Building Bazley's bound for ¹A₁, ³A₁ and ³B₂ in LiHeH₂⁵⁺ (60° rhombus, R = 1.25 bohr)

Two electrons move in the continuum around fixed nuclei: Li, H(1), He and H(2) go round a rhombus of side R, whose angle at Li is 60°, where R = 1.25. In atomic units Ĥ = h₁ + h₂ + 1/r₁₂, with h = −∇²/2 − 3/r_Li − 1/r_H(1) − 2/r_He − 1/r_H(2). Energies omit the nuclear repulsion, 1/1.25 + 2·2/1.25 + 2·3/1.25 + 6/2.165 ≈ 11.571. The point group is C2v, with Li at (0, 0, 0.93), H(1) at (0, 0.63, −0.15), He at (0, 0, −1.24) and H(2) at (0, −0.63, −0.15). In each of the sectors ¹A₁ (totally symmetric), ³A₁ and ³B₂ (transforming like y), the levels are E₀ ≤ E₁ ≤ …, with each multiplet counted once. Which configurations carry the lower bound on E₀?

Bounds are rounded outwards (lower ones down, upper ones up). Gaps and percentages come from the printed numbers.

The states of h below −1.76 are counted by the eigenvalues above 1 of its Birman–Schwinger kernel. Expanding that in 1540 Sturmians, with a bound on the rest, shows that eigenvalue number 16 is at most 0.975, so there are only 15: 8×a₁ + 3×b₂ + 3×b₁ + a₂. Gaussian orbitals |i⟩ approximate those, and 2×b₂ + 3×a₁ + 2×b₁ more, marked °, allow for correlation. Bounds on their residuals prove h ≥ Σ eᵢ|i⟩⟨i| − 1.76(1 − P), where P projects on all 22. These are the main ones used below, with their radius about the centre of charge, their mean inverse distance from each kind of centre (which shows where they sit) and their e:

orbital | √⟨r²⟩ | ⟨1/r_Li⟩ | ⟨1/r_H(1)⟩ | ⟨1/r_He⟩ | e
1a₁ | 1.01 | 2.88 | 0.87 | 0.50 | −7.111
2a₁ | 1.16 | 0.76 | 1.06 | 1.63 | −5.308
3a₁ | 1.31 | 0.91 | 1.00 | 1.38 | −3.855
1b₂ | 1.27 | 0.81 | 1.11 | 0.65 | −3.831
4a₁ | 2.0 | 0.83 | 0.57 | 0.42 | −2.803
2b₂ | 1.8 | 0.72 | 0.69 | 0.64 | −2.646
5a₁ | 2.4 | 0.54 | 0.53 | 0.60 | −2.331
3b₂ | 2.6 | 0.46 | 0.59 | 0.44 | −2.003
8a₁ | 2.9 | 0.45 | 0.46 | 0.57 | −1.812
4b₂° | 1.8 | 1.26 | 0.73 | 0.51 | −1.384
9a₁° | 2.0 | 1.78 | 0.65 | 0.41 | −1.277
5b₂° | 2.0 | 0.64 | 1.26 | 0.60 | −0.865

Without repulsion a configuration has its bare energy, the sum of its e. A state with an electron outside P is only known to lie above −7.111 − 1.76 = −8.871, a ceiling on every bound from these orbitals. Bazley's projection restores part of the repulsion: by Cauchy–Schwarz, 1/r₁₂ is at least the operator that is (Q r₁₂ Q)⁻¹ on a set Q of configurations and 0 elsewhere, so that replacement lowers every level. A bound is set either by an eigenvalue of the matrix inside Q or by something left outside. Q starts from the lowest configuration. Each later step adds the lowest one outside if that holds the bound down, and otherwise the one that gains most at that step. The first few give a certificate: with their bare energies D on a diagonal and a rounded matrix M ≥ Q r₁₂ Q, completing squares in D + M⁻¹ − x leaves as many negative ones as there are eigenvalues below x. That is done with the exact M⁻¹ and shown rounded, without terms under 0.0005, and rounding M and x can leave it a little below the table's row for the same configurations. The conclusions use each table's last row, and not these short certificates.

¹A₁ has 11·12/2 (a₁⊗a₁) + 5·6/2 (b₂⊗b₂) + 5·6/2 (b₁⊗b₁) + 1·2/2 (a₂⊗a₂) = 97 configurations. From above, 256 correlated Gaussians give −12.6294, which leaves 1.5926 to recover from bare (1a₁)².

added to Q | its bare energy | bound set by | E₀ ≥ | recovered
(1a₁)² | −7.111 − 7.111 = −14.222 | Q's matrix | −12.928 | 81.3%
1a₁ 4a₁ | −7.111 − 2.803 = −9.914 | Q's matrix | −12.901 | 82.9%
1a₁ 9a₁° | −7.111 − 1.277 = −8.388 | Q's matrix | −12.867 | 85.1%
1a₁ 2a₁ | −7.111 − 5.308 = −12.419 | Q's matrix | −12.849 | 86.2%
1a₁ 5a₁ | −7.111 − 2.331 = −9.442 | Q's matrix | −12.839 | 86.8%
1a₁ 3a₁ | −7.111 − 3.855 = −10.966 | Q's matrix | −12.832 | 87.3%
2a₁ 3a₁ | −5.308 − 3.855 = −9.163 | Q's matrix | −12.828 | 87.5%
all 97 |  | Q's matrix | −12.752 | 92.3%

For the first three, with x = −12.869:

rows of M | rows of M⁻¹, to four decimals | diagonal of D + M⁻¹ − x
0.773  −0.178  −0.129 | 1.3704  0.1947  0.1913 | 0.0174
−0.178  1.741  −0.497 | 0.1947  0.6653  0.2488 | 3.6203
−0.129  −0.497  1.430 | 0.1913  0.2488  0.8030 | 5.2840

The quadratic form is about 5.284(v₃ + 0.036v₁ + 0.047v₂)² + 3.609(v₂ + 0.051v₁)² + 0.0009v₁². Outside Q nothing is below 1a₁ 2a₁ at −12.419, so E₀ ≥ −12.869, against the table's −12.867.

³A₁ has 11·10/2 (a₁⊗a₁) + 5·4/2 (b₂⊗b₂) + 5·4/2 (b₁⊗b₁) = 75 configurations. From above, 256 correlated Gaussians give −11.8146, which leaves 0.6044 to recover from bare 1a₁ 2a₁.

added to Q | its bare energy | bound set by | E₀ ≥ | recovered
1a₁ 2a₁ | −7.111 − 5.308 = −12.419 | Q's matrix | −11.870 | 90.8%
1a₁ 3a₁ | −7.111 − 3.855 = −10.966 | Q's matrix | −11.853 | 93.6%
2a₁ 3a₁ | −5.308 − 3.855 = −9.163 | Q's matrix | −11.846 | 94.8%
2a₁ 4a₁ | −5.308 − 2.803 = −8.111 | Q's matrix | −11.843 | 95.3%
2a₁ 9a₁° | −5.308 − 1.277 = −6.585 | Q's matrix | −11.840 | 95.8%
1a₁ 5a₁ | −7.111 − 2.331 = −9.442 | Q's matrix | −11.838 | 96.1%
1a₁ 8a₁ | −7.111 − 1.812 = −8.923 | Q's matrix | −11.837 | 96.3%
all 75 |  | Q's matrix | −11.829 | 97.6%

For the first three, with x = −11.847:

rows of M | rows of M⁻¹, to four decimals | diagonal of D + M⁻¹ − x
1.820  −0.390  −0.227 | 0.5850  0.1259  0.0687 | 0.0130
−0.390  1.739  0.135 | 0.1259  0.6057  −0.0316 | 1.4867
−0.227  0.135  1.686 | 0.0687  −0.0316  0.6049 | 3.2889

The quadratic form is about 3.289(v₃ + 0.021v₁ − 0.010v₂)² + 1.486(v₂ + 0.085v₁)² + 0.0008v₁². Outside Q nothing is below 1a₁ 4a₁ at −9.914, so E₀ ≥ −11.847, against the table's −11.846.

³B₂ has 11·5 (a₁⊗b₂) + 5·1 (b₁⊗a₂) = 60 configurations. From above, 256 correlated Gaussians give −10.2198, which leaves 0.7222 to recover from bare 1a₁ 1b₂.

added to Q | its bare energy | bound set by | E₀ ≥ | recovered
1a₁ 1b₂ | −7.111 − 3.831 = −10.942 | Q's matrix | −10.296 | 89.4%
1a₁ 3b₂ | −7.111 − 2.003 = −9.114 | Q's matrix | −10.285 | 91.0%
1a₁ 2b₂ | −7.111 − 2.646 = −9.757 | Q's matrix | −10.279 | 91.8%
1b₂ 4a₁ | −3.831 − 2.803 = −6.634 | Q's matrix | −10.272 | 92.8%
1a₁ 4b₂° | −7.111 − 1.384 = −8.495 | Q's matrix | −10.267 | 93.5%
1a₁ 5b₂° | −7.111 − 0.865 = −7.976 | Q's matrix | −10.262 | 94.2%
1b₂ 9a₁° | −3.831 − 1.277 = −5.108 | Q's matrix | −10.257 | 94.8%
all 60 |  | Q's matrix | −10.240 | 97.2%

For the first three, with x = −10.28:

rows of M | rows of M⁻¹, to four decimals | diagonal of D + M⁻¹ − x
1.547  −0.291  −0.260 | 0.6732  0.0669  0.0843 | 0.0112
−0.291  2.617  0.246 | 0.0669  0.3935  −0.0422 | 1.5595
−0.260  0.246  1.881 | 0.0843  −0.0422  0.5488 | 1.0718

The quadratic form is about 1.560(v₂ + 0.043v₁ − 0.027v₃)² + 1.071(v₃ + 0.080v₁)² + 0.0014v₁². Outside Q nothing is below 2a₁ 1b₂ at −9.139, so E₀ ≥ −10.28, against the table's −10.279.

Taking out of the full Q every configuration with an orbital of one symmetry lowers the bounds by:

orbitals | ¹A₁ | ³A₁ | ³B₂
a₁ | 1.470 (to bare (1a₁)²) | 0.590 (to bare 1a₁ 2a₁) | 0.702 (to bare 1a₁ 1b₂)
b₂ | 0.015 | 0.001 | 0.702 (to bare 1a₁ 1b₂)
b₁ | 0.015 | 0.001 | 0.001
a₂ | under 0.001 | unused | 0.001

The full bounds took 18 s. In the vector that attains each (uncertified), the slack comes from the projected repulsion and from replacing h by e. Those two parts reach from the unrounded bound up to that vector's own true energy, and so need not add up to the gap to the Gaussians' upper bound. That gap is also given relative to the ionization energy (the ion's ground energy, from a separate trial function, less this level's upper bound: −7.107 + 12.629 = 5.522 for ¹A₁, −7.107 + 11.814 = 4.707 for ³A₁, −7.107 + 10.219 = 3.112 for ³B₂).

sector | leading weights | true − projected repulsion | ⟨h₁ + h₂⟩ − bare | gap
¹A₁ | (1a₁)² 0.947, 1a₁ 2a₁ 0.043, 1a₁ 4a₁ 0.0035 | 1.4798 − 1.3465 = 0.1333 | 0.0110 | 0.1226 (2.2%)
³A₁ | 1a₁ 2a₁ 0.989, 1a₁ 3a₁ 0.0091, 2a₁ 3a₁ 0.00056 | 0.5808 − 0.5732 = 0.0076 | 0.0069 | 0.0144 (0.31%)
³B₂ | 1a₁ 1b₂ 0.983, 1a₁ 2b₂ 0.010, 1a₁ 3b₂ 0.0035 | 0.6883 − 0.6750 = 0.0133 | 0.0095 | 0.0202 (0.65%)